Rydberg blockade on a 19-site patch of the triangular lattice, at detuning Δ = 0

19 atoms sit on a triangular grid of spacing 1 (dots are empty):
 .   1   2   .   .
   3   4   5   6
 7   8   9  10  11
  12  13  14  15
16  17  18   .   .
   .  19   .   .
A radius of 1.3 blockades 40 pairs. No such pair may be doubly excited. In units of half the Rabi frequency, H = −Σ σˣᵢ − Δk on the allowed configurations, where k counts excited atoms and Δ = 0. Bound the lowest energy E₀.

Bounds, including those on Hψ/ψ, ⟨k⟩ and the cliques' levels, are rounded outwards (lower ones down, upper ones up). Widths come from the printed bounds.

Keeping the blockade only inside the cliques {1,2,4}, {3,7,8}, {5,6,10}, {9,13,14}, {11,15}, {12,16,17}, {18,19} enlarges the space, which can only lower the energy. Each clique is then a superatom whose drive grows as √size, with lowest level −√3 > −1.733 and −√2 > −1.415, so E₀ ≥ −5×1.733 − 2×1.415 = −11.495.

Off-diagonal elements are ≤ 0, so E₀ ≥ min Hψ/ψ for any ψ > 0 (Barta). The N(k) configurations with k excitations leave at most F(k) atoms free to be excited. Take ψ = 0.6ᵏ. Then Hψ/ψ (last column) is lowest for an excited set that leaves the most free:
k | N | such a set | its free atoms | F | −k/0.6 − 0.6F ≥
0 | 1 | {} | {1…19} | 19 | −11.4
1 | 19 | {16} | {1…11,13,14,15,18,19} | 16 | −11.27
2 | 131 | {16,19} | {1…11,13,14,15} | 14 | −11.74
3 | 414 | {7,16,19} | {1,2,4,5,6,9,10,11,13,14,15} | 11 | −11.6
4 | 627 | {1,7,16,19} | {5,6,9,10,11,13,14,15} | 8 | −11.47
5 | 447 | {1,7,13,16,19} | {5,6,10,11,15} | 5 | −11.34
6 | 141 | {6,7,13,15,16,19} | {1,2,4} | 3 | −11.8
7 | 16 | {1,5,7,11,13,16,19} | {} | 0 | −11.67
So this ψ gives E₀ ≥ −11.80. From above, ψ = 0.55ᵏ weights the rows by N×0.3025ᵏ ≈ 1, 5.75, 12.0, 11.5, 5.25, 1.13, 0.108, 0.00371. The unrounded weights give ⟨k⟩ ≥ 2.492, so E₀ ≤ −(2/0.55)⟨k⟩ ≤ −9.06.

Now let ψ be any function of k. Barta gives E₀ ≥ −11.54 if every ratio r(k) = ψ(k+1)/ψ(k) has F(k)r(k) ≤ 11.54 − k/r(k−1). Rounding each down:
  r(0) = 11.54/19 → 0.607
  r(1) = (11.54 − 1/0.607)/16 → 0.618
  r(2) = (11.54 − 2/0.618)/14 → 0.593
  r(3) = (11.54 − 3/0.593)/11 → 0.589
  r(4) = (11.54 − 4/0.589)/8 → 0.593
  r(5) = (11.54 − 5/0.593)/5 → 0.621
  r(6) = (11.54 − 6/0.621)/3 → 0.626
and finally 11.54 − 7/0.626 ≈ 0.36 ≥ 0. This is a tridiagonal eigenproblem with squared off-diagonals (k+1)F(k) = 19, 32, 42, 44, 40, 30, 21. Rayleigh's upper bound replaces F(k) by its mean (k+1)N(k+1)/N(k), giving 19, 2²×131/19 ≈ 27.6, 3²×414/131 ≈ 28.4, 4²×627/414 ≈ 24.2, 5²×447/627 ≈ 17.8, 6²×141/447 ≈ 11.4, 7²×16/141 ≈ 5.56.

Barta's and Rayleigh's bounds, each optimized separately, with parameters counted after symmetry and widths relative to the 9.3912 that driving provably gains:
  ψ(k), from the two tridiagonal eigenvalues (7 parameters): [−11.5342, −9.0903], 26%
  a factor per excited atom (19 parameters, 0.2 s): [−11.1716, −9.3473], 19%
  × a function of k (25 parameters, 0.1 s): [−10.4478, −9.3557], 12%
  × a factor per free atom (42 parameters, 0.7 s): [−9.6318, −9.3882], 2.6%
  × pair factors at distance 2 in the blockade graph (89 parameters, 4 s): [−9.4971, −9.3898], 1.1%
  eigenvector (all 1796 configurations): [−9.3913, −9.3912]

Elsewhere ψ(k) gives [−4.13, −3.80] at Δ = −4, [−20.44, −16.87] at Δ = 2 and [−141.04, −140.27] at Δ = 20. For large Δ the ends approach −7Δ − 21/Δ and −7Δ − 5.56/Δ.